Raising a lower bound a few operators at a time: 4 electrons in 7 orbitals of BeN⁺ at 3.45 Å, with one electron removed

BeN⁺, with its nuclei 3.45 Å apart along z. We keep 4 electrons in 7 localized ROHF/cc-pVTZ orbitals of the triplet, and freeze the other 6. Filled in the mean field: 1 = σ(Be–N). Half filled: 2 = px(N), 3 = py(N). Empty: 4 = pz(Be), 5 = px(Be), 6 = py(Be), 7 = σ*(Be–N).

Let a_p and b_p remove an up and a down electron from orbital p, and E_pq = a_p†a_q + b_p†b_q. Then H = Σ h_pq E_pq + ½ Σ (pq|rs) (E_pq E_rs − δ_qr E_ps) is defined by these rounded integrals, with h_pq = h_qp and (pq|rs) = (qp|rs) = (rs|pq). Any others are set to zero. That can drop small repulsion integrals, apart from their mean field, which we add to h. With that and the rounding, this H is only a model of the active space. Energies are in millihartree.
h11 = −1395, h22 = −2080, h33 = −2080, h44 = −970, h55 = −955, h66 = −955, h77 = −1819, h14 = −78, h17 = 398, h25 = 7, h36 = 7, h47 = −24
(11|11) = 306, (11|22) = 285, (11|33) = 285, (11|44) = 291, (11|55) = 290, (11|66) = 290, (11|77) = 309, (22|22) = 753, (22|33) = 676, (22|44) = 150, (22|55) = 146, (22|66) = 146, (22|77) = 537, (33|33) = 753, (33|44) = 150, (33|55) = 146, (33|66) = 146, (33|77) = 537, (44|44) = 374, (44|55) = 327, (44|66) = 327, (44|77) = 206, (55|55) = 364, (55|66) = 325, (55|77) = 205, (66|66) = 364, (66|77) = 205, (77|77) = 494
(12|12) = 9, (13|13) = 9, (14|14) = 54, (15|15) = 50, (16|16) = 50, (17|17) = 135, (23|23) = 38, (27|27) = 28, (37|37) = 28, (45|45) = 21, (46|46) = 21, (47|47) = 17, (56|56) = 19, (57|57) = 21, (67|67) = 21
(11|14) = 22, (11|17) = 4, (11|47) = 15, (22|14) = 28, (22|17) = −209, (22|25) = −9, (22|36) = −8, (22|47) = 21, (33|14) = 28, (33|17) = −209, (33|25) = −8, (33|36) = −9, (33|47) = 21, (44|14) = −23, (44|17) = 81, (44|47) = −8, (55|14) = −6, (55|17) = 86, (66|14) = −6, (66|17) = 86, (77|14) = 27, (77|17) = −149, (77|25) = −5, (77|36) = −5, (77|47) = 20
(12|27) = −16, (13|37) = −16, (14|17) = −7, (14|47) = 29, (15|45) = −8, (15|57) = 32, (16|46) = −8, (16|67) = 32, (17|25) = 4, (17|36) = 4, (17|47) = −4, (45|57) = −5, (46|67) = −5

Here we take one electron away, and keep the same orbitals and geometry.

E₀ is the lowest energy of this finite-basis H for 3 electrons with total spin 1/2. ⟨H⟩ is linear in the moments γ_pq = ⟨E_pq⟩ and Γ(pq|rs) = ⟨E_pq E_rs⟩ − δ_qr γ_ps, the spin-free one- and two-electron reduced density matrices (RDMs). As H is real, we can take the state to be real, with γ_pq = γ_qp and Γ(pq|rs) = Γ(rs|pq) = Γ(qp|sr). Minimizing ⟨H⟩ over all values of the moments that meet a chosen set of necessary conditions is a semidefinite program, and gives a lower bound (the variational 2-RDM method, or bootstrap).

Our operators are the excitations E_pq, the triplet excitations M_pq = √6 b_p†a_q, the singlet pairs S_pq = b_q a_p + b_p a_q, the triplet pairs T_pq = √6 a_q a_p, the hole pairs S† and T†, and c_p = √2 a_p and c†. The square roots only clear fractions. Averaging a state over all directions of its spin leaves γ and Γ unchanged, so we always do so, for trial states too. Then γ and Γ determine the averages of our operators' products. Normal ordering gives
⟨E_pq†E_rs⟩ = δ_pr γ_qs + Γ(qp|rs)
⟨M_pq†M_rs⟩ = 3δ_pr γ_qs − Γ(qp|rs) − 2Γ(qs|rp)
⟨S_pq†S_rs⟩ = Γ(pr|qs) + Γ(ps|qr)
⟨T_pq†T_rs⟩ = Γ(pr|qs) − Γ(ps|qr)
For holes, add 2δ_pq w_rs + 2δ_rs w_pq − δ_ps w_rq − δ_rq w_ps to each Γ(pq|rs), where w = δ − γ.

The N-representability conditions that we impose are:
- Sum rules, two for the number of electrons and one for the total spin: Σ γ_pp = 3, Σ_r Γ(pq|rr) = 2γ_pq and Σ Γ(pq|qp) = 0.
- Box bounds: 0 ≤ γ_pp ≤ 2, 0 ≤ Γ(pp|qq) ≤ 4, and any other γ is within ±1 and Γ within ±2.
- ⟨A†A⟩ ≥ 0 for each single operator A above.
- The square O†O has ⟨O†O⟩ ≥ 0 for every real combination O of the operators in a chosen basis, so that their moment matrix ⟨A†B⟩ is positive semidefinite. It has a block for each type of operator, and the constant 1 counts as type E. Complete blocks give the P (S, T), Q (S†, T†) and G (E, M) conditions.

This H is small enough to diagonalize, so we do that first. To make a trial state, we take the main kets of the exact lowest state, and optimize and round their amplitudes. This trial state, which we don't normalize, gives an upper bound. In its kets, pq creates the singlet pair a_p†b_q† + a_q†b_p†, pp creates a_p†b_p†, and a lone p creates a_p†.
ψ = 20|12 3⟩ + 10|23 1⟩ + 6|27 3⟩ + 3|23 7⟩ + |24 3⟩
Its energy is U ≈ −4350.622. The orbitals hold 0.91, 1.00, 1.00, 0.00, 0.00, 0.00 and 0.08 electrons, each rounded separately. By the gap we mean U minus the lower bound, and by a gain or loss a rise or fall of the lower bound. We also solve with complete blocks beforehand, and use that bound and E₀ to judge our progress and decide when to stop.

We start from an empty basis, and add 34 operators by a quick search that, after each solve, takes the candidate with the highest estimated gain per operator. That gives this basis:
Block E: 1, E15, E16, E17, E22, E33, E44, E45, E55, E74, E75, E76, E77
Block M: M16, M21, M27, M46, M76
Block S: S11, S13, S14, S15, S17, S22, S33, S37, S44, S45, S47, S55, S66, S77
Block T: T12, T27
The bound is then −5073.

At each step we look for single operators or small groups that would rule out the current minimizer, and shortlist them, mainly by cheap estimates that use ψ. We try each candidate by solving again, and keep the one that raises the bound most per operator. Those that we show or work through are picked afterwards: the winner, and a sample that favours large gains and violations. Choices are made before rounding, and ties or very near ties are broken arbitrarily. Gains, losses and computed bounds follow from the rounded gaps, so a very small gain or loss shows as zero. Moments, matrix entries, weights and other diagnostics are each rounded from unrounded values, so they can disagree in the last digits, or show as zero when small. Numbers are computed in floating point unless they are called proved. Proved bounds are rounded outwards, and the windows between them come from the printed numbers. By the minimizer we mean the optimal moments, taken near their analytic centre if they aren't unique.

The dual solution is a certificate: it writes ⟨H⟩ as the bound plus nonnegative terms, such as weighted squares. A term's slack is its value in ψ, so the slacks add up to the gap and show where the bound, or ψ, falls short. In a tight certificate, an operator's square can therefore have a large weight only if the operator nearly annihilates ψ. A certificate's split into squares isn't unique, so squares that we quote in different places can come from different splits. In tables, O combines the new operators, and perhaps some already in the basis, so that its square has a negative average at the minimizer.

Step 1. The gap is 722. We try 29 candidates, and show 6.
Slack in each block or other part of the certificate, leaving out any that rounds to zero: box bounds 403, single operators 237, E 21, M 3, S 30, T 28.
Terms with most slack, taking at most one from each block: the square of S12 with weight 69 has 94; the square of M11 with weight 23 has 62.
The off-diagonal moments that lower the minimizer's energy most, relative to ψ, are γ17 = −0.17 (0.27 in ψ; coefficient 796 in ⟨H⟩, counting every term with this moment), γ14 = 1 (0.05 in ψ; coefficient −156 in ⟨H⟩), Γ(17|77) = 0.40 (0.00 in ψ; coefficient −298 in ⟨H⟩) and Γ(14|77) = −2 (0.00 in ψ; coefficient 54 in ⟨H⟩).
add | O | ⟨O†O⟩ | in ψ | gain
E52 | E52 + E55 | −5.2 | 1.0 | 104
E71 | E74 − 0.9 E71 | −4.8 | 0.66 | 151
M73 | M73 + M76 | −12 | 2.8 | 31
S67 | S13 + S67 | −4.0 | 1.4 | 0
T15 | T12 + T15 | −3.9 | 0.46 | 0
T16, T46 | T16 − T46 | −6.6 | 0 | 39
We keep E71, which moves an electron from σ(Be–N) to σ*(Be–N). The operator E71 − 3.3 E77 takes an electron from the combination of orbitals φ1 − 3.3φ7 (where φ_p is orbital p), which holds only 0.000 electrons. So its square averages to only 0.0001 in ψ, against 0.91 for E71 alone. The new certificate has E71 in the square of E33 + E22 + 0.72 E77 − 0.36 E71 − 2.12 + …, with weight 202, and its cross terms with E71 supply 203 of the coefficient 796 of γ17 in ⟨H⟩.

Step 2. The gap is 571. We try 30 candidates.
As a check, we then solve for each operator not yet in block E, with these gains: E11 → 105; E12 → 0; E13 → 0; E14 → 150; E21 → 0; E23 → 0; E24 → 0; E25 → 133; E26 → 0; E27 → 0; E31 → 0; E32 → 0; E34 → 0; E35 → 0; E36 → 131; E37 → 0; E41 → 150; E42 → 0; E43 → 0; E46 → 39; E47 → 37; E51 → 7; E52 → 121; E53 → 0; E54 → 2; E56 → 0; E57 → 3; E61 → 0; E62 → 0; E63 → 115; E64 → 0; E65 → 0; E66 → 105; E67 → 0; E72 → 0; E73 → 0.
The best of these is also the best of our candidates. We keep E41, which moves an electron from σ(Be–N) to pz(Be).

Step 3. The gap is 421. We try 30 candidates, and show 12.
Slack by part: box bounds 269, single operators 70, E 62, M 7, S 5, T 8.
Terms with most slack: the square of E22 + 0.98 E33 + 0.88 E77 − 2.38 + … with weight 97 has 54; the square of S12 with weight 29 has 40.
(a) The minimizer has Γ(22|25) = 2 (0.00 in ψ; coefficient −18 in ⟨H⟩), Γ(22|22) = 0.01, Γ(22|55) = 0 and Γ(25|52) = 0. For O = S22 − S25,
⟨O†O⟩ = 2Γ(22|22) + [Γ(22|55) + Γ(25|52)] − 4Γ(22|25) = 0.02 + 0.00 − 8.00 = −7.98, against 0 in ψ.
Adding S25 would constrain Γ(22|25) and Γ(25|55), whose box-bound terms have slack 26 + 10 = 36. It gains 36.
(b) The minimizer has Γ(25|44) = −2 (0.00 in ψ; coefficient 0 in ⟨H⟩), γ44 = 0.02, γ55 = 0.04 and Γ(44|44) = 0.02. For O = E25 + E44,
⟨O†O⟩ = [γ55 + Γ(25|52)] + [γ44 + Γ(44|44)] + 2Γ(25|44) = 0.04 + 0.04 − 4.00 = −3.92, against less than 0.01 in ψ.
Adding E25 would constrain Γ(22|25), Γ(25|33), Γ(17|25), Γ(17|52) and 4 more, whose box-bound terms have slack 26 + 22 + 16 + 16 + 34 = 114. It gains 133.
(c) The minimizer has Γ(25|55) = −2 (0.00 in ψ; coefficient 0 in ⟨H⟩), γ25 = −1 (0.00 in ψ; coefficient 14 in ⟨H⟩), γ22 = 0.33 and Γ(55|55) = 0.04. For O = E52 + E55,
⟨O†O⟩ = [γ22 + Γ(25|52)] + [γ55 + Γ(55|55)] + 2[γ25 + Γ(25|55)] = 0.33 + 0.08 − 6.00 = −5.59, against 1.0 in ψ.
Adding E52 would constrain Γ(22|25), Γ(25|33), Γ(17|25), Γ(17|52) and 4 more, whose box-bound terms have slack 26 + 22 + 16 + 16 + 34 = 114. It gains 118.
Gains from other candidates: E11 → 51; E36 → 131; E63 → 114; E66 → 51; M22 and M25 → 44; M73 → 31; S12 → 0; S16 → 0; S33† and S36† → 30.
We keep E25, which moves an electron from px(Be) to px(N). Since E25 takes an electron from the nearly empty px(Be), it nearly annihilates ψ, and its square averages to about 0 there. The new certificate has E25 in the square of E22 + 0.89 E33 − 0.81 E25 − 1.78 + …, with weight 11, and its cross terms with E25 supply all of the coefficient −18 of Γ(22|25) in ⟨H⟩.

Step 4. The gap is 287.5. We try 30 candidates, and show 11.
Terms with most slack: the square of E22 + 0.98 E33 + 0.89 E77 − 2.4 + … with weight 93 has 56; the square of S12 with weight 29 has 40; 13(2 − Γ(33|36)) has 26.
(a) The minimizer has Γ(36|44) = −2 (0.00 in ψ; coefficient 0 in ⟨H⟩), Γ(36|55) = −2 (0.00 in ψ; coefficient 0 in ⟨H⟩), γ44 = 0.02, γ55 = 0.05, γ66 = 0.56, Γ(36|63) = −0.04, Γ(44|44) = 0.02, Γ(44|55) = 0 and Γ(55|55) = 0.05. For O = E36 + 0.8 E44 + 0.8 E55,
⟨O†O⟩ = [γ66 + Γ(36|63)] + 0.64[γ44 + Γ(44|44)] + 0.64[γ55 + Γ(55|55)] + 1.6Γ(36|44) + 1.6Γ(36|55) + 1.28Γ(44|55) = 0.52 + 0.03 + 0.06 − 3.20 − 3.20 + 0.00 = −5.79, against less than 0.01 in ψ.
Adding E36 would constrain Γ(33|36), Γ(22|36), Γ(17|36), Γ(17|63) and 4 more, whose box-bound terms have slack 26 + 22 + 16 + 16 + 34 = 114. It gains 130.5.
(b) The minimizer has Γ(36|77) = 2 (0.00 in ψ; coefficient −10 in ⟨H⟩), γ36 = −1 (0.00 in ψ; coefficient 14 in ⟨H⟩), γ33 = 0.77, Γ(33|77) = 0.55, Γ(37|73) = −0.55, Γ(37|76) = 0, Γ(66|77) = 0 and Γ(67|76) = 0. For O = M73 + M76,
⟨O†O⟩ = [3γ33 − 2Γ(33|77) − Γ(37|73)] + [3γ66 − 2Γ(66|77) − Γ(67|76)] + 2[3γ36 − 2Γ(36|77) − Γ(37|76)] = 1.76 + 1.68 − 14.00 = −10.56, against 2.8 in ψ.
Adding M73 would constrain Γ(17|36), Γ(36|77) and γ36, whose box-bound terms have slack 16 + 10 + 4 = 30. It gains 30.1.
(c) The minimizer has γ17 = −0.54 (0.27 in ψ; coefficient 796 in ⟨H⟩). For A = M24, B = M21 and C = M27,
⟨A†A⟩ = 3γ44 − 2Γ(22|44) − Γ(24|42) = 0.06
⟨A†B⟩ = 3γ14 − Γ(12|24) − 2Γ(14|22) = −0.41, ⟨B†B⟩ = 3γ11 − 2Γ(11|22) − Γ(12|21) = 1.68
⟨A†C⟩ = 3γ47 − 2Γ(22|47) − Γ(24|72) = −0.08, ⟨B†C⟩ = 3γ17 − Γ(12|27) − 2Γ(17|22) = −1.69, ⟨C†C⟩ = 3γ77 − 2Γ(22|77) − Γ(27|72) = 1.71
So O = A + 0.8B + 0.7C has ⟨O†O⟩ = −0.69, against 0.47 in ψ.
Adding M24 gains 0.0.
Gains from other candidates: E11 → 49.6; E14 → 5.0; E63 → 113.9; M33, M36 and M66 → 40.7; M33 and M63 → 26.2; S16 → 0.0; S36 → 34.5; S33† and S36† → 29.8.
We keep E36, which moves an electron from py(Be) to py(N). Since E36 takes an electron from the nearly empty py(Be), it nearly annihilates ψ, and its square averages to about 0 there. The new certificate has E36 in the square of E33 + 0.89 E22 − 0.31 E36 − 1.78 + …, with weight 29, and its cross terms with E36 supply all of the coefficient −18 of Γ(33|36) in ⟨H⟩.

If a square averages to −v at the minimizer, forcing it up to zero should raise the bound by about kv²/2, where k is its stiffness. A new operator often gains more than that, since it allows other squares too. One extra solve gives the stiffness of every square: 1/k = gᵀ(∇²Φ)⁻¹g, where g is the gradient of that average with respect to the independent moments, and Φ = −μ Σ log det is the interior-point solver's barrier, summed over the blocks and scalar inequalities, at the central path's point with μ = gap/200. These estimates can be a poor guide, so we leave them out at steps where box bounds account for much of the gap.

Step 5. The gap is 157.0. We try 30 candidates, and show 13.
(a) The minimizer has Γ(17|66) = −1.10 (0.00 in ψ; coefficient 172 in ⟨H⟩), Γ(16|67) = 0.55 (0.00 in ψ; coefficient 64 in ⟨H⟩), Γ(11|66) = 0, Γ(16|61) = 0, Γ(66|77) = 0 and Γ(67|76) = 0. For O = T16 − T67,
⟨O†O⟩ = [Γ(11|66) − Γ(16|61)] + [Γ(66|77) − Γ(67|76)] − 2[Γ(16|67) − Γ(17|66)] = 0.00 + 0.00 − 3.30 = −3.30, against 0 in ψ.
Adding T16 and T67 would give the enlarged matrix the lowest eigenvalue −1.7, whose eigenvector's square has stiffness 37, which suggests a gain of 53. They gain 11.3, though neither helps alone.
(b) The minimizer has Γ(11|47) = −0.75 (0.00 in ψ; coefficient 30 in ⟨H⟩), γ11 = 0.59, γ44 = 0.02, Γ(11|11) = 0.59 and Γ(47|74) = 0.01. For O = E74 + 0.5 E11,
⟨O†O⟩ = [γ44 + Γ(47|74)] + 0.25[γ11 + Γ(11|11)] + Γ(11|47) = 0.03 + 0.30 − 0.75 = −0.42, against 0.23 in ψ.
Adding E11 would give eigenvalue −0.59 and stiffness 24, so we expect 4.2. It gains 48.3.
(c) The minimizer has Γ(16|64) = 1.87 (0.00 in ψ; coefficient −16 in ⟨H⟩), γ66 = 0.55, Γ(11|44) = 0.01, Γ(14|41) = 0.01, Γ(14|66) = −0.11 and Γ(66|66) = 0.07. For O = M14 + 0.8 M66,
⟨O†O⟩ = [3γ44 − 2Γ(11|44) − Γ(14|41)] + 0.64[3γ66 − 3Γ(66|66)] − 1.6[Γ(14|66) + 2Γ(16|64)] = 0.03 + 0.92 − 5.81 = −4.86, against 0.01 in ψ.
Adding M14 and M66 would give eigenvalue −3.0 and stiffness 6.3, so we expect 28. They gain 19.2, though neither helps alone.
Gains from other candidates: E46 → 12.7; E51 → 3.4; E52 → 0.4; E66 → 48.3; E73 → 0.0; M11 and M17 → 21.9; M14, M41 and M66 → 20.4; M67 → 2.1; S57 → 4.4; S67 → 0.0.
We keep E11, which counts the electrons in σ(Be–N). The operator E11 − 3.3 E17 takes an electron from the combination of orbitals φ1 − 3.3φ7, which holds only 0.000 electrons. So its square averages to only 0.0001 in ψ, against 0.91 for E11 alone. The new certificate has E11 in the square of E22 + 0.99 E33 − 0.49 E17 + 0.3 E11 − 2.44 + …, with weight 260.

Step 6. The gap is 108.7. We try 29 candidates.
As a check, we then solve for each operator not yet in block E, with these gains: E12 → 0.0; E13 → 0.0; E14 → 1.5; E21 → 0.0; E23 → 0.0; E24 → 0.0; E26 → 0.0; E27 → 0.0; E31 → 0.0; E32 → 0.0; E34 → 0.0; E35 → 0.0; E37 → 0.0; E42 → 0.0; E43 → 0.0; E46 → 8.8; E47 → 1.5; E51 → 1.4; E52 → 1.0; E53 → 0.0; E54 → 0.7; E56 → 0.0; E57 → 2.0; E61 → 0.9; E62 → 0.0; E63 → 1.9; E64 → 0.1; E65 → 0.0; E66 → 0.0; E67 → 1.7; E72 → 0.0; E73 → 0.0.
The best of these is also the best of our candidates. We keep E46, which moves an electron from py(Be) to pz(Be).

Step 7. The gap is 99.9. We try 29 candidates, and show 8.
Terms with most slack: the square of E22 + 0.97 E33 + 0.81 E77 − 2.45 + … with weight 200 has 44; the square of S12 with weight 21 has 29.
(a) The minimizer has Γ(13|37) = 1.13 (0.14 in ψ; coefficient −32 in ⟨H⟩), Γ(17|33) = −0.23 (0.27 in ψ; coefficient −418 in ⟨H⟩), Γ(11|33) = 0.66, Γ(13|31) = 0.66, Γ(33|77) = 0.31 and Γ(37|73) = 0.31. For O = T13 − T37,
⟨O†O⟩ = [Γ(11|33) − Γ(13|31)] + [Γ(33|77) − Γ(37|73)] − 2[Γ(13|37) − Γ(17|33)] = 0.00 + 0.00 − 2.72 = −2.72, against 0.77 in ψ.
Adding T13 and T37 would give eigenvalue −1.4 and stiffness 28, so we expect 27. They gain 26.9, though neither helps alone.
(b) The minimizer has Γ(13|37) = 1.13 (0.14 in ψ; coefficient −32 in ⟨H⟩). For A = S16, B = S37 and C = S13,
⟨A†A⟩ = Γ(11|66) + Γ(16|61) = 0
⟨A†B⟩ = Γ(13|67) + Γ(17|63) = −0.06, ⟨B†B⟩ = Γ(33|77) + Γ(37|73) = 0.61
⟨A†C⟩ = Γ(11|36) + Γ(13|61) = 0.08, ⟨B†C⟩ = Γ(13|37) + Γ(17|33) = 0.90, ⟨C†C⟩ = Γ(11|33) + Γ(13|31) = 1.33
So O = A + 0.8B − 0.6C has ⟨O†O⟩ = −0.19, against 0.18 in ψ.
Adding S16 would give eigenvalue −0.091 and stiffness 0.24, so we expect less than 0.1. It gains 0.0.
(c) The minimizer has γ17 = −0.25 (0.27 in ψ; coefficient 796 in ⟨H⟩), γ11 = 0.66 (0.91 in ψ) and γ77 = 0.69. For O = M31 + 0.7 M37,
⟨O†O⟩ = [3γ11 − 2Γ(11|33) − Γ(13|31)] + 0.49[3γ77 − 2Γ(33|77) − Γ(37|73)] + 1.4[3γ17 − Γ(13|37) − 2Γ(17|33)] = 0.00 + 0.56 − 1.99 = −1.43, against 0.67 in ψ.
Adding M31 and M37 would give eigenvalue −1.0 and stiffness 20, so we expect 10. They gain 7.8, though neither helps alone.
Gains from other candidates: M24 → 0.0; M33, M71 and M77 → 8.3; S57 → 8.6; S12† and S27† → 6.8; T24 → 0.0.
We keep T13 and T37.

Step 8. The gap is 73.0. We try 31 candidates, and show 8.
(a) The minimizer has Γ(17|55) = −0.54 (0.00 in ψ; coefficient 172 in ⟨H⟩), Γ(15|57) = −0.30 (0.00 in ψ; coefficient 64 in ⟨H⟩), Γ(11|55) = 0, Γ(15|51) = 0, Γ(55|77) = 0.01 and Γ(57|75) = 0.01. For O = S15 + S57,
⟨O†O⟩ = [Γ(11|55) + Γ(15|51)] + [Γ(55|77) + Γ(57|75)] + 2[Γ(15|57) + Γ(17|55)] = 0.00 + 0.02 − 1.68 = −1.66, against 0 in ψ.
Adding S57 would give eigenvalue −0.83 and stiffness 120, so we expect 41. It gains 14.1.
(b) The minimizer has Γ(25|55) = 0.49 (0.00 in ψ; coefficient 0 in ⟨H⟩) and Γ(36|55) = 0.27 (0.00 in ψ; coefficient 0 in ⟨H⟩). For A = E55, B = E25, C = E63 and D = E77,
⟨A†A⟩ = γ55 + Γ(55|55) = 0.58
⟨A†B⟩ = Γ(25|55) = 0.490, ⟨B†B⟩ = γ55 + Γ(25|52) = 0.57
⟨A†C⟩ = Γ(36|55) = 0.274, ⟨B†C⟩ = Γ(25|36) = 0, ⟨C†C⟩ = γ33 + Γ(36|63) = 0.38
⟨A†D⟩ = Γ(55|77) = 0.01, ⟨B†D⟩ = Γ(25|77) = 0.32, ⟨C†D⟩ = Γ(36|77) = 0.11, ⟨D†D⟩ = γ77 + Γ(77|77) = 1.02
So O = A − 0.9B − 0.7C + 0.3D has ⟨O†O⟩ = −0.16, against 0.50 in ψ.
Adding E63 would give eigenvalue −0.20 and stiffness 0.65, so we expect less than 0.1. It gains 0.6.
(c) The minimizer has γ55 = 0.29. For O = M15 − M75,
⟨O†O⟩ = [3γ55 − 2Γ(11|55) − Γ(15|51)] + [3γ55 − 2Γ(55|77) − Γ(57|75)] + 2[Γ(15|57) + 2Γ(17|55)] = 0.87 + 0.84 − 2.76 = −1.05, against 0 in ψ.
Adding M15 and M75 would give eigenvalue −0.53 and stiffness 120, so we expect 17. They gain 12.2, though neither helps alone.
Gains from other candidates: E57 → 5.3; M25 and M55 → 2.1; M51 → 0.0; S36 → 0.1; T34 → 0.0.
We keep S57, which takes a singlet pair from px(Be) and σ*(Be–N).

Step 9. The gap is 58.9. We try 29 candidates, and show 8.
Slack by part: single operators 3, E 26, T 30.
Terms with most slack: the square of E33 + E22 + 0.78 E77 − 2.35 + … with weight 283 has 22; the square of T12 − 0.67 T27 with weight 23 has 15.
add | lowest eigenvector of the enlarged matrix | eigenvalue −v | eigenvector's square in ψ | k | kv²/2 | gain
E12, E72 | 0.8 E72 − 0.6 E12 − 0.03 E75 + 0.03 E15 | −0.62 | 1.1 | 12 | 2.3 | 1.5
E14 | 0.7 E14 + 0.5 E77 − 0.3 E33 + 0.3 E41 + … | −0.41 | 0.38 | 22 | 1.8 | 2.7
E47 | 0.9 E44 + 0.3 E47 − 0.3 E77 + 0.2 + … | −0.037 | 0.12 | 110 | 0.1 | 1.1
M13 | 0.7 M16 − 0.5 M13 − 0.5 M76 + 0.06 M46 | −0.43 | 0.21 | 0.17 | <0.1 | 0.0
S12, S27 | 0.7 S12 − 0.7 S27 + 0.06 S57 + … | −0.85 | 0.33 | 6.2 | 2.2 | 3.1
S16 | 0.7 S16 − 0.7 S37 + 0.1 S13 | −0.10 | 0.008 | 0.14 | <0.1 | 0.0
S12†, S27† | 0.7 S12† − 0.7 S27† | −0.62 | 1.1 | 16 | 3.1 | 0.8
T14, T17 | 0.7 T14 + 0.7 T17 | −0.55 | 0 | 34 | 5.1 | 4.4
We keep E14, which moves an electron from pz(Be) to σ(Be–N).

Step 10. The gap is 56.2. We try 29 candidates, and show 12.
(a) The minimizer has γ47 = −0.190 (0.01 in ψ; coefficient −48 in ⟨H⟩), γ44 = 0.024, γ77 = 0.67, Γ(44|44) = 0.009, Γ(44|47) = −0.003 and Γ(47|74) = 0.02. For O = E44 + 0.3 E47,
⟨O†O⟩ = [γ44 + Γ(44|44)] + 0.09[γ77 + Γ(47|74)] + 0.6[γ47 + Γ(44|47)] = 0.033 + 0.062 − 0.116 = −0.021, against 0.019 in ψ.
Adding E47 would give eigenvalue −0.051 and stiffness 78, so we expect 0.1. It gains 2.9.
(b) The minimizer has Γ(12|27) = 0.74 (0.14 in ψ; coefficient −32 in ⟨H⟩) and γ17 = −0.31 (0.27 in ψ; coefficient 796 in ⟨H⟩). For A = S12† and B = S27†,
⟨A†A⟩ = 2 − γ11 − γ22 + Γ(11|22) + Γ(12|21) = 0.57
⟨A†B⟩ = −γ17 + Γ(12|27) + Γ(17|22) = 1.13, ⟨B†B⟩ = 2 − γ22 − γ77 + Γ(22|77) + Γ(27|72) = 0.72
So O = A − 0.9B has ⟨O†O⟩ = −0.88, against 2.1 in ψ.
Adding S12† and S27† would give eigenvalue −0.48 and stiffness 14, so we expect 1.6. They gain 0.2.
Gains from other candidates: E63 → 0.2; E67 → 0.3; M12 → 0.0; M13 → 0.0; M43 → 0.0; M61 → 0.6; S12 and S27 → 1.3; S16 → 0.0; S67 → 0.0; T14 and T17 → 2.5.
We keep E47, which moves an electron from σ*(Be–N) to pz(Be).

Step 11. The gap is 53.3. We try 29 candidates, and show 11.
(a) The minimizer has γ17 = −0.37 (0.27 in ψ; coefficient 796 in ⟨H⟩) and Γ(12|27) = 0.71 (0.14 in ψ; coefficient −32 in ⟨H⟩). For A = S12† and B = S27†,
⟨A†A⟩ = 2 − γ11 − γ22 + Γ(11|22) + Γ(12|21) = 0.61
⟨A†B⟩ = −γ17 + Γ(12|27) + Γ(17|22) = 1.09, ⟨B†B⟩ = 2 − γ22 − γ77 + Γ(22|77) + Γ(27|72) = 0.69
So O = A − B has ⟨O†O⟩ = −0.88, against 2.2 in ψ.
Adding S12† and S27† would give eigenvalue −0.44 and stiffness 13, so we expect 1.3. They gain 0.1.
(b) The minimizer has Γ(17|66) = −0.22 (0.00 in ψ; coefficient 172 in ⟨H⟩), Γ(16|67) = −0.19 (0.00 in ψ; coefficient 64 in ⟨H⟩), Γ(11|66) = 0, Γ(16|61) = 0, Γ(66|77) = 0 and Γ(67|76) = 0. For O = S16 + S67,
⟨O†O⟩ = [Γ(11|66) + Γ(16|61)] + [Γ(66|77) + Γ(67|76)] + 2[Γ(16|67) + Γ(17|66)] = 0.00 + 0.00 − 0.82 = −0.82, against 0 in ψ.
Adding S16 and S67 would give eigenvalue −0.59 and stiffness 0.21, so we expect less than 0.1. They gain 8.8, though neither helps alone.
(c) The minimizer has γ36 = 0.33 (0.00 in ψ; coefficient 14 in ⟨H⟩), Γ(37|73) = −0.35 (0.04 in ψ; coefficient 28 in ⟨H⟩), γ33 = 0.67, γ66 = 0.21, Γ(16|37) = 0 and Γ(37|76) = 0. For O = E76 − 0.7 E73 + 0.6 E16,
⟨O†O⟩ = [γ66 + Γ(67|76)] + 0.49[γ33 + Γ(37|73)] + 0.36[γ66 + Γ(16|61)] − 1.4[γ36 + Γ(37|76)] + 1.2Γ(16|67) − 0.84Γ(16|37) = 0.21 + 0.16 + 0.08 − 0.46 − 0.23 + 0.00 = −0.24, against 0.51 in ψ.
Adding E73 would give eigenvalue −0.14 and stiffness 0.17, so we expect less than 0.1. It gains 0.0.
Gains from other candidates: E67 → 0.4; M13 → 0.0; M61 → 0.6; M67 → 0.3; M73 → 0.0; S12 and S27 → 0.8; S36 → 0.4; S46 → 0.0.
We keep S16 and S67. The new certificate has S16 in the square of S16 + 0.72 S67, with weight 64, and its cross terms with S16 supply 93 of the coefficient 172 of Γ(17|66) in ⟨H⟩.

Step 12. The gap is 44.5. We try 44 candidates, and show 4.
Gains from some candidates: E12 and E72 → 0.5; S12 and S27 → 2.3; S12† and S27† → 0.2; T67 → 0.2.
A larger group can help where its members can't. So when progress is slow, we may also add many of a block's operators at once, and repeatedly drop those that the certificate needs least. Of the groups along the way that are small enough for one step (never over 14) and keep over 15% of the gain that the pruning starts with, we take the one that gains most per operator. Blocks that are hardly violated or lack fewer than four operators are left out. A dash means that the operators added gain too little to be worth pruning, or that pruning left no such group.
block | lowest eigenvalue if complete | missing operators | gain from all | group left by pruning | its gain | per operator
E | −0.69 | 29 | 1.2 | – | – | –
M | −1.5 | 44 | 9.2 | M11, M17, M22, M33, M44, M55, M66, M71, M74, M77 | 7.8 | 0.78
S | −1.0 | 11 | 4.3 | S12, S27 | 2.3 | 1.2
S† | −0.57 | 28 | 0.2 | – | – | –
T | −0.34 | 17 | 13.0 | T14, T15, T16, T47, T57, T67 | 12.4 | 2.1
We keep T14, T15, T16, T47, T57 and T67.

Step 13. The gap is 32.1. We try 29 candidates, and show 7.
Slack by part: single operators 2.2, E 3.8, M 0.2, T 25.9.
Terms with most slack: the square of T12 − 0.86 T27 with weight 18 has 13; the square of E22 + 0.87 E33 − 0.77 E44 − 1.47 + … with weight 75 has 3.3.
(a) The minimizer has Γ(12|27) = 1.05 (0.14 in ψ; coefficient −32 in ⟨H⟩), Γ(11|22) = 0.48, Γ(12|21) = −0.08, Γ(17|22) = 0.39, Γ(22|77) = 0.38 and Γ(27|72) = −0.38. For O = S27 − 0.9 S12,
⟨O†O⟩ = [Γ(22|77) + Γ(27|72)] + 0.81[Γ(11|22) + Γ(12|21)] − 1.8[Γ(12|27) + Γ(17|22)] = 0.00 + 0.32 − 2.59 = −2.27, against 0.49 in ψ.
Adding S12 and S27 would give eigenvalue −1.3 and stiffness 22, so we expect 19. They gain 22.5, and separately they gain 0.1 and 0.0.
(b) The minimizer has Γ(17|71) = 0.15 (0.00 in ψ; coefficient 135 in ⟨H⟩), Γ(11|47) = −0.040 (0.00 in ψ; coefficient 30 in ⟨H⟩), Γ(14|71) = 0.024 (0.000 in ψ; coefficient −14 in ⟨H⟩), Γ(11|44) = 0.00, Γ(11|77) = 0.15 and Γ(14|41) = 0.00. For O = T14 + T17,
⟨O†O⟩ = [Γ(11|44) − Γ(14|41)] + [Γ(11|77) − Γ(17|71)] + 2[Γ(11|47) − Γ(14|71)] = 0.000 + 0.000 − 0.128 = −0.128, against 0 in ψ.
Adding T17 would give eigenvalue −0.064 and stiffness 38, so we expect 0.1. It gains 0.6.
Gains from other candidates: E21 and E27 → 7.3; M11, M17 and M22 → 9.8; M17 and M22 → 9.7; M17, M22 and M71 → 10.1; T24 → 0.0.
We keep S12 and S27. The operator S12 − 3.3 S27 takes an electron from the combination of orbitals φ1 − 3.3φ7, which holds only 0.000 electrons. So its square averages to less than 0.001 in ψ, against 1.4 for S12 alone. The new certificate has S12 in the square of S27 − 0.38 S12 − 0.12 S57 − 0.05 S15, with weight 28, and its cross terms with S12 supply −21 of the coefficient −32 of Γ(12|27) in ⟨H⟩.

Step 14, showing only what we keep:
step | gap | add | O | ⟨O†O⟩ | in ψ | gain
14 | 9.56 | T17 | T14 + T17 | −0.19 | 0 | 1.37

Step 15. The gap is 8.19. We try 24 candidates, and show 4.
Slack by part: single operators 0.1, E 1.4, S 0.5, T 6.2.
Gains from some candidates: M17, M22, M33 and M77 → 0.18; S36 → 0.00; S46 → 0.01; T34 → 0.00.
We again try pruning whole blocks.
block | lowest eigenvalue if complete | missing operators | gain from all | group left by pruning | its gain | per operator
E | −0.017 | 29 | 0.00 | – | – | –
M | −0.21 | 44 | 2.57 | M11, M17, M22, M33, M77 | 1.90 | 0.38
S | −0.042 | 9 | 0.01 | – | – | –
T | −0.057 | 10 | 0.01 | – | – | –
We keep M11, M17, M22, M33 and M77.

With 27 operators added, the bound is −4356.91 and the gap is 6.29. We stop here, because little is left to gain in this way.

To judge what completing one block would gain, we can add up kv²/2 over the negative eigenvectors that it would have at the last minimizer:
block | lowest eigenvalue | Σ kv²/2 | gain
E | −0.081 | <0.01 | 0.02
M | −0.066 | <0.01 | 0.67
S | −0.064 | <0.01 | 0.07
S† | 0.25 | 0 | 0.00
T | −0.063 | <0.01 | 0.03
T† | 0.71 | 0 | 0.00
Completing every block, which gives all of P, Q and G, would leave a gap of 5.53. Adding the T1 and T2 conditions as well, ⟨O†O + OO†⟩ ≥ 0 for every cubic O, would leave 0.652.

Call an orbital full if it holds over 1.5 electrons in ψ, empty if under 0.5, and otherwise half-full. This is what the bound loses when a whole class of operators is taken out of the basis, leaving aside the constant and any linear operators:
block | takes electrons from | puts them into | operators | loss
E | half-full | half-full | 3 | 100.4
E | empty | half-full | 6 | 167.9
E | half-full | empty | 2 | 1.74
E | empty | empty | 9 | 124.3
M | half-full | half-full | 4 | 1.90
M | empty | half-full | 3 | 1.90
M | empty | empty | 3 | 1.90
S | half-full, half-full | – | 5 | 619
S | empty, half-full | – | 6 | 518
S | empty, empty | – | 8 | 949
T | half-full, half-full | – | 2 | 0.31
T | empty, half-full | – | 6 | 37.9
T | empty, empty | – | 3 | 35.3

The sum-of-squares certificate for the conditions that we chose, rounded to rational numbers and verified in exact arithmetic, proves E₀ ≥ −4356.91. These are some of its main squares:
weight | operator | slack
44 | E77 + 0.95 E11 + 0.88 E14 − 2.81 + … | 0.5
28 | E74 + 0.93 E44 + 0.56 E22 − 0.61 + … | 0.6
25 | S37 − 0.34 S13 − 0.04 S67 | 0.1
25 | S27 − 0.34 S12 | 0.1
25 | E36 − 0.24 E33 − 0.2 E22 + 0.21 + … | 0.1
8.7 | M17 + 0.61 M77 + 0.42 M22 + 0.42 M33 + … | 4.7
The sum E11 + E77 counts the electrons in σ(Be–N) and σ*(Be–N) together, and that number fluctuates much less than its parts: its variance is 0.0030 in ψ, against 0.076 for E77 alone.

With the trial state, we have proved −4356.91 ≤ E₀ ≤ −4350.62, a window of 6.29. Our earlier diagonalization gave E₀ ≈ −4351.26, so the lower bound is off by 5.65 and the upper by 0.64.